Weighted clusters for the spin-1/2 Heisenberg model on the J₁–J₂–J₃ honeycomb lattice, J = (1, 0.6, 0.5)

Spins 1/2 sit on the infinite J₁–J₂–J₃ honeycomb lattice. Its 2D cell has two sites (A1, A2), and A2(−1,0) is A2 shifted by (−1,0) cells. Each cell's twelve bonds form three symmetry classes:
class 1, J₁ = 1: A1–A2, A1–A2(−1,0), A1–A2(0,−1) (first neighbours, making a connected net)
class 2, J₂ = 0.6: A1–A1(1,0), A1–A1(0,1), A1–A1(1,−1), A2–A2(1,0), A2–A2(0,1), A2–A2(1,−1) (second neighbours, making separate nets)
class 3, J₃ = 0.5: A1–A2(1,−1), A1–A2(−1,1), A1–A2(−1,−1) (third neighbours, making separate nets)
H = Σ J Sᵢ·Sⱼ counts each bond once, with ħ = 1. Bound the ground-state energy per site, e.

Bounds are rounded outwards (lower ones down, upper ones up), and a tiny safety margin can shift even round values. Unless stated otherwise, gaps and percentages come from the printed numbers.

Let c₁, c₂, c₃ be the means of ⟨S·S⟩ over each class. Then e = 1.5 c₁ + 1.8 c₂ + 0.75 c₃. Adding angular momenta shows 3c₂ ≥ −3/4 on a triangle (A1, A1(1,0), A1(1,−1)) and 4c₁ + 4c₂ + 2c₃ ≥ −3/2 on a 5-site simplex (A1, A2, A1(1,0), A2(0,−1), A2(1,−1)). Multiplying by 0.1 and 0.375 and summing gives e ≥ −0.6375.

Any state bounds e from above. These repeat a unit along the given cell vectors, perhaps with commuting or disjoint gates on top, so that interval arithmetic can evaluate them on the infinite lattice.
optimized unit | repeated by | e ≤
six unentangled spins | (1,1) (1,−2) | −0.225 + 10⁻⁶
six spins with 36 commuting gates exp(−iθSᶻSᶻ), one a bond, in local axes | (1,1) (1,−2) | −0.3780
one 16-site cluster | (3,−2) (1,2) | −0.4043
one 16-site cluster joined by three 4-site gates | (3,−2) (1,2) | −0.4049

For Anderson's cluster bound, spread one cell's total couplings, 3 for c₁, 3.6 for c₂ and 1.5 for c₃, over the matching terms in a cluster, to make an operator W. Averaged over its symmetry copies, ⟨W⟩ = 2e in the ground state, so e ≥ λ/2 for its lowest eigenvalue λ. The weights can be tuned, and other terms added with weights that cancel over equivalent places, since neither changes that average. These are six of 50 clusters tried with tuned weights, each the best trade-off of bound and simplicity in its size range, except IV, picked as a weaker contrast:
I, A1 with four of its twelve neighbours: A1, A2(−1,0), A2(0,−1), A1(−1,0), A1(0,−1)
II, A1 with seven of its twelve neighbours: A1, A2(−1,−1), A2(−1,0), A2(0,−1), A1(−1,0), A1(0,−1), A1(1,−1), A1(−1,1)
III, a triangle with eight of its 19 neighbours: A1, A2, A2(1,−1), A1(1,0), A2(0,−1), A1(1,−1), A1(0,1), A2(−1,0), A2(−1,1), A1(−1,1), A2(1,0)
IV, a 6-site simplex with six of its 18 neighbours: A1, A2, A1(1,0), A2(0,−1), A1(1,−1), A2(1,−1), A1(0,1), A1(0,−1), A2(1,0), A2(−1,0), A1(2,−1), A2(1,−2)
V, A1 with its twelve neighbours: A1, A2, A2(−1,0), A2(0,−1), A2(1,−1), A2(−1,1), A2(−1,−1), A1(1,0), A1(−1,0), A1(0,1), A1(0,−1), A1(1,−1), A1(−1,1)
VI, a square with twelve of its 24 neighbours: A1, A1(1,0), A2(0,1), A2(−1,1), A2, A1(0,1), A1(1,−1), A2(−1,2), A2(1,0), A2(−1,0), A1(1,1), A1(−1,1), A2(0,−1), A1(0,2), A2(1,−1), A1(−1,2)

The table has certified lower bounds on e, with the number of free weights in brackets. The gap is from a row's best bound to the best trial state's energy, relative to that energy's magnitude, 0.4049.
cluster | sites | bonds by class | equal weights | tuned weights | added pair terms | added four-site terms | gap | seconds
I | 5 | 4+4+2 | −0.6751 | −0.6376 (3) | none free | −0.6376 (4) | 57% | <0.1
II | 8 | 8+10+3 | −0.7956 | −0.5792 (9) | −0.5792 (10) | −0.5759 (56) | 42% | 0.4
III | 11 | 12+16+7 | −0.5819 | −0.4933 (32) | −0.4921 (48) | not run | 22% | 2
IV | 12 | 12+18+9 | −0.6280 | −0.5508 (3) | none free | −0.5387 (13) | 33% | 0.8
V | 13 | 15+21+9 | −0.5443 | −0.4620 (7) | −0.4608 (10) | −0.4478 (157)* | 11% | 46
VI | 16 | 19+28+12 | −0.5510 | −0.4552 (15) | −0.4537 (26) | not run | 12% | 28
A * marks a search that stopped early. On V, tuned weights close 59% of the gap from −0.5443, added pair terms 0.86% and added four-site terms 9.3%. The 11 sites of III beat the 12 of IV by 0.0466.

Number the sites of VI from 1 to 16. Each row's terms share its weight evenly.
for | terms | equal weight | mean in a ground state of that W | tuned weight
c₁ | 1–5, 2–5, 3–6, 4–6 | 12/19 | 0.145 | 1.326
c₁ | 1–10, 2–9, 3–11, 4–12 | 12/19 | −0.011 | 0.477
c₁ | 1–13, 2–15, 3–14, 4–16 | 12/19 | −0.182 | 0.365
c₁ | 5–6 | 3/19 | −0.407 | 0.504
c₁ | 7–13, 7–15, 8–14, 8–16 | 12/19 | −0.183 | 0.178
c₁ | 9–11, 10–12 | 6/19 | −0.398 | 0.15
c₂ | 1–2, 3–4 | 9/35 | −0.082 | 0.263
c₂ | 1–6, 2–6, 3–5, 4–5 | 18/35 | −0.184 | 0.984
c₂ | 1–7, 2–7, 3–8, 4–8 | 18/35 | −0.193 | 0.248
c₂ | 1–12, 2–11, 3–9, 4–10 | 18/35 | −0.107 | 0.412
c₂ | 5–9, 5–10, 6–11, 6–12 | 18/35 | 0.104 | 0.805
c₂ | 5–13, 5–15, 6–14, 6–16 | 18/35 | −0.216 | 0.653
c₂ | 9–15, 10–13, 11–14, 12–16 | 18/35 | −0.431 | 0.123
c₂ | 13–15, 14–16 | 9/35 | 0.077 | 0.112
c₃ | 1–4, 2–3 | 0.25 | −0.361 | 0.228
c₃ | 1–15, 2–13, 3–16, 4–14 | 0.5 | −0.084 | 0.291
c₃ | 5–7, 6–8 | 0.25 | −0.104 | 0.255
c₃ | 5–11, 5–12, 6–9, 6–10 | 0.5 | −0.159 | 0.726
Equal weights let c₂ be −0.431 on 9–15 but 0.104 on the equivalent 5–9. Tuning gives these two terms the weights 0.031 and 0.20, and both means become −0.073 in a mixture of the tuned W's lowest states. For total Sᶻ = 0, 1, 2, 3, 4, W's lowest levels are −0.9104, −0.9104, −0.9092, −0.8871, −0.8557, and no other sector goes below the least of them. With these rounded weights, interval Cholesky factorization proves W ≥ −0.9105, so e ≥ −0.4553. The table's −0.4552 comes from a separate certificate, with the weights tuned to seven decimals.

That optimum still tells apart operators that the lattice makes equivalent. Added terms equalize the sets (a), (b) and (c) in turn, each the best of up to four tried, using eight of the eleven further free weights.
set | added terms | mean just before its turn | weight
(a) | S·S on 1–3, 2–4 | 0.058 | 0.011
(a) | S·S on 1–9, 2–10, 3–12, 4–11 | 0.088 | 0.034
(a) | S·S on 5–14, 5–16, 6–13, 6–15 | 0.092 | 0.005
(a) | S·S on 7–9, 7–10, 8–11, 8–12 | 0.064 | 0
(a) | S·S on 9–14, 10–16, 11–15, 12–13 | 0.050 | −0.05
(b) | S·S on 1–8, 2–8, 3–7, 4–7 | 0.006 | 0.03
(b) | S·S on 9–12, 10–11 | −0.026 | −0.001
(b) | S·S on 9–16, 10–14, 11–13, 12–15 | −0.037 | −0.029
(c) | S·S on 1–14, 2–16, 3–13, 4–15 | −0.025 | 0.019
(c) | S·S on 7–11, 7–12, 8–9, 8–10 | −0.078 | −0.017
(c) | S·S on 9–10, 11–12 | −0.046 | −0.002
The 18 earlier weights are now 1.324, 0.484, 0.351, 0.512, 0.182, 0.147, 0.271, 1, 0.258, 0.394, 0.826, 0.644, 0.1, 0.107, 0.224, 0.292, 0.27, 0.714. With this rounding, W ≥ −0.9079, so e ≥ −0.4540, a gain of 0.0013. With unrounded weights, the three steps bring 52.3%, 29.2% and 18.5% of the gain. The table's −0.4537 comes from a separate certificate, with all 26 free weights tuned to seven decimals.

The best lower bound is the table's entry for V with added four-site terms, whose certificate isn't printed. So −0.4478 ≤ e ≤ −0.4049, which is 0.1799 to 0.2228 below the unentangled state's −0.225. Diagonalizing 18 sites with periods (3,0) (0,3) gives an uncertified −0.4415.
uncertified mean | optimum of cluster V | best trial state | difference × coefficient in e
c₁ | −0.1722 | −0.2831 | −0.1664
c₂ | −0.0934 | 0.0319 | 0.2255
c₃ | −0.0280 | −0.0503 | −0.0167
The last column adds up to 0.0424, which differs from cluster V's gap of 0.0429 as its optimum's means are only approximate.

Retuning cluster V, without added terms, at other values of J₃ gives these bounds, beside its uncertified means:
J₃ | e ≥ | c₁ | c₂ | c₃
−0.1 | −0.5535 | −0.18 | −0.14 | 0.19
0.1 | −0.5059 | −0.18 | −0.14 | 0.13
0.3 | −0.4730 | −0.19 | −0.12 | 0.08
0.7 | −0.5183 | 0.002 | −0.11 | −0.31
0.9 | −0.6225 | 0.02 | −0.09 | −0.37
1.3 | −0.8538 | 0.03 | −0.07 | −0.40
Used as a trial state at another J₃, the original ground state has energy e + (1.5 c₃)(J₃ − 0.5), which can't be below that row's bound. Since e ≤ −0.4049, J₃ = 0.9 gives c₃ ≥ (−0.6225 + 0.4049)/0.6 ≥ −0.363 and J₃ = −0.1 gives c₃ ≤ (−0.5535 + 0.4049)/(−0.9) ≤ 0.166.